The mean radius and mean inverse radius of a donor at the centre of a harmonic dot, for l = 2

One particle moves in the 3D continuum with H = −½∇² + V, where V = −1/r + r²/50. Its lowest state with angular momentum l = 2 is ψ, with energy E₀. Enclose the mean radius ⟨r⟩ and the mean inverse radius ⟨1/r⟩, using trial functions that are r² exp(−κr) times a polynomial of n terms. Bounds are rounded outwards. Widths are taken from the printed bounds; other table entries, intermediate steps and diagnostics use unrounded values.

The bound τ is rounded up, except where it multiplies another number. The table's energies E are rounded up too.

As r² is convex in 1/r, it lies above its tangent at r = 4, 48 − 128/r. So V ≥ 24/25 − 89/(25r), and the second l = 2 level is at least β = 24/25 − (89/25)²/32 = 11279/20000 ≈ 0.5639.

Take the radial trial function φ = (1 + 10r)g, with g = r² exp(−5r/4). Averages over the density g²r² are [rᵏ] = (k + 6)!/(720×(5/2)ᵏ). Hφ = hg, with h = −109/(4r) + 1255/32 − 125r/16 + r²/50 + r³/5. The squared norm is 1 + 56 + 896 = 953, while [(1 + 10r)h] = −545/48 − 7465/32 + 4305/4 − 437388/625 + 8064/625 + 32256/125 = 24164651/60000 ≈ 402.744 and [h²] ≈ 178.723. So E ≈ 0.42261, which before rounding leaves the variance σ² ≈ 0.0089409. By Temple and Eckart, φ's angle to ψ has tan θ ≤ τ = σ/(β − E) = 0.094556/0.14134 ≈ 0.6690.

A small angle alone does not bound an unbounded A. But expanding ⟨ψ|A|φ⟩ about either state shows that their means differ by at most τ(Δ + Δ_ψ), where Δ and Δ_ψ are the standard deviations of A in φ and ψ. For A = r, φ has ⟨A⟩ = 17038/4765 ≈ 3.576 and ⟨A²⟩ = 338912/23825, so Δ = 1.200. The gap limits ψ's spread: Aψ's excited part has the energy ½⟨A′²⟩, so Δ_ψ² ≤ ⟨A′²⟩/(2(β − E)) ≤ 1.881². So ⟨A⟩ ≤ 3.576 + 0.6690×(1.200 + 1.881) ≈ 5.64. From below, A ≥ 0 is enough (Weinhold): ⟨A⟩ ≥ ⟨ψ|A|φ⟩²/3.576 ≥ (3.576 − 0.6690×1.200)²/(3.576(1 + τ²)) ≈ 1.485.

For A = 1/r, φ has ⟨A⟩ = 3605/11436 ≈ 0.3152 and ⟨A²⟩ = 2605/22872, so Δ = 0.1205. For l = 2, the kinetic energy T obeys T/2 − 1/r ≥ −1/9, so T ≤ 2(H + 1/9), and Hardy's 1/r² ≤ 8T/25 gives Δ_ψ² ≤ 0.3416 − ⟨A⟩² ≤ 0.5719², with the lower bound found next. So ⟨A⟩ ≤ 0.3152 + 0.6690×(0.1205 + 0.5719) ≈ 0.7785. From below, A ≥ 0 is enough (Weinhold): ⟨A⟩ ≥ ⟨ψ|A|φ⟩²/0.3152 ≥ (0.3152 − 0.6690×0.1205)²/(0.3152(1 + τ²)) ≈ 0.1206.

Each row takes the round κ with the least τ, in a range set by a numerical estimate of ⟨r⟩, with round coefficients up to n = 2 and Ritz vectors beyond, all evaluated in exact rationals. The times leave out the search:
n | κ | ms | E | σ | τ | ⟨r⟩ in φ | in ψ | ⟨1/r⟩ in φ | in ψ
1 | 1 | 0.3 | 0.446667 | 0.208 | 1.78 | 3.500 | [0.09, 9.51] | 0.3333 | [0.00, 1.66]
2 | 5/4 | 0.6 | 0.422607 | 0.0946 | 0.669 | 3.576 | [1.48, 5.64] | 0.3152 | [0.120, 0.779]
3 | 3/2 | 2 | 0.416303 | 0.0543 | 0.369 | 3.643 | [2.51, 4.74] | 0.3045 | [0.202, 0.546]
4 | 7/4 | 2 | 0.414634 | 0.0323 | 0.217 | 3.622 | [3.02, 4.26] | 0.3048 | [0.248, 0.442]
6 | 5/3 | 3 | 0.413959 | 0.00892 | 0.0595 | 3.613 | [3.47, 3.79] | 0.3049 | [0.291, 0.342]
8 | 5/3 | 4 | 0.413921 | 0.00243 | 0.0162 | 3.612 | [3.576, 3.659] | 0.3049 | [0.301, 0.315]
12 | 7/4 | 9 | 0.413919 | 0.000134 | 0.000896 | 3.6119 | [3.6100, 3.6145] | 0.30488 | [0.30468, 0.30542]

The last intervals are 0.12% and 0.24% of their middles wide. Finite differences (uncertified) give ⟨r⟩ = 3.612 and ⟨1/r⟩ = 0.3049, and the rest of the spectrum from 0.839, so β keeps 35% of the gap. The worked φ's true tan θ is 0.10, against 0.67. For ⟨r⟩, the true Δ_ψ is 1.05, against the last row's bound of 1.83.